Barta's bound for the XY model on a triangulated polyhedron with 18 vertices

For 18 spins 1/2, H = Σ (−SᵢˣSⱼˣ − SᵢʸSⱼʸ) over 48 bonds: the path 1–2–…–18, 1–4, 1–7, 2–4, 2–5, 2–6, 2–7, 3–5, 4–7, 4–8, 5–8, 5–9, 6–9, 6–11, 6–12, 7–11, 8–10, 8–11, 9–12, 9–17, 10–13, 10–15, 10–17, 11–13, 12–17, 12–18, 13–15, 13–18, 14–18, 15–17, 15–18, 16–18. Bound the lowest energy E with total Sᶻ = 0, and the step from E to the lowest energy with Sᶻ = 1.

Bounds are rounded outwards (lower ones down, upper ones up) unless marked “about”, and the stars' minima are rounded down. Errors and the step's range come from the printed bounds.

Every exchange element is −1/2, though the graph has odd loops, so E ≥ min Hψ/ψ for any ψ > 0 on the 48,620 configurations with 9 spins down. If a counts antiparallel bonds, ψ = 1 has Hψ/ψ = −0.5a. As a is at most 32 and averages 48×2×9×9/(18×17) = 432/17, −16 ≤ E ≤ −12.705.

Take ψ = tᵃ with t = 1.08. Exchanging an antiparallel bond's spins adds −½t^(the change in a) to the diagonal energy. The worst configuration at 13 of the 23 values of a:
a | configurations | down spins of the worst | Hψ/ψ
32 | 184 | {2,4,7,9,10,12,13,14,16} | −½(6 + 4t⁻¹ + 16t⁻² + 6t⁻³) ≥ −14.093
30 | 2112 | {2,4,6,7,9,10,13,14,16} | −½(t² + 2t + 10 + 6t⁻¹ + 9t⁻² + 2t⁻³) ≥ −14.093
28 | 5456 | {1,3,6,8,9,10,11,14,16} | −½(8t² + 2t + 6 + 8t⁻¹ + 2t⁻² + 2t⁻³) ≥ −14.101
27 | 6376 | {1,2,5,6,9,10,13,14,16} | −½(10t² + 5t + 6 + 3t⁻¹ + 2t⁻² + t⁻³) ≥ −14.176
26 | 6720 | {1,2,5,6,9,10,13,15,16} | −½(12t² + 6t + 6 + 2t⁻¹) ≥ −14.165
24 | 5448 | {2,3,6,7,10,11,13,15,16} | −½(4t⁴ + 12t² + 8t) ≥ −14.040
22 | 2844 | {3,4,7,8,10,11,13,15,16} | −½(4t⁶ + 4t⁴ + 6t² + 8t) ≥ −13.714
20 | 1224 | {3,4,7,8,10,11,13,14,15} | −½(6t⁶ + 4t⁴ + 2t³ + 4t² + 4t) ≥ −13.235
18 | 424 | {1,4,7,8,10,11,13,14,15} | −½(8t⁶ + 4t⁴ + 4t³ + 2t²) ≥ −12.755
16 | 100 | {5…13} | −½(5t⁶ + 4t⁴ + 3t³ + 4t²) ≥ −10.911
14 | 64 | {1,2,4…9,14} | −½(4t⁶ + 4t⁴ + 6t³) ≥ −9.674
12 | 16 | {1…5,7,8,9,10} | −½(2t⁶ + 6t⁴ + 2t² + 2) ≥ −7.835
8 | 4 | {1…9} | −½(4t⁶ + 4t⁴) ≥ −5.895
The other values of a give at least −14.083, so E ≥ −14.176. Raising t worsens the row a = 27, and lowering it a = 30. Numerically, those values of a hold 16% and 10% of the true state's weight.

For comparison, a star of d bonds with Sᶻ = m has its lowest level at −Δ/4 − ½√((d+1)²/4 + (Δ² − 1)m²) if |m| ≤ (d − 1)/2, where Δ = 0 is the zz coupling. Its polarized states, at Δd/4, lie higher. H is half the sum of the stars of 3 and 6 bonds around every site, with the minima −4/4 and −½√(3.5² − 1×0.5²), so E ≥ ½(−4×1 − 14×1.733) = −14.131.

The eigenvector certifies −13.27798 ≤ E ≤ −13.27797. Barta's and Rayleigh's bounds, each optimized, with parameters counted after symmetry and errors relative to that upper end:
  tᵃ (1 parameter, 0.1 s): −14.150 (6.6%) and −13.169 (0.82%)
  a factor per bond (9 parameters, 0.3 s): −13.857 (4.4%) and −13.206 (0.54%)
  + pairs at distance 2 (23 parameters, 0.6 s): −13.446 (1.3%) and −13.27728 (0.0052%)
  + all pairs (30 parameters, 0.6 s): −13.417 (1.0%) and −13.27745 (0.0039%)
Rayleigh's best t is about 1.119, and at its unrounded value Barta's bound is about −15.3.

With 8 spins down, such functions give [−13.271, −13.12424]. So by them alone the step lies between −13.271 + 13.27745 = 0.00645 and −13.12424 + 13.417 = 0.29276. That sector's eigenvector certifies [−13.12485, −13.12484], and the two eigenvectors narrow the difference to [0.15312, 0.15314].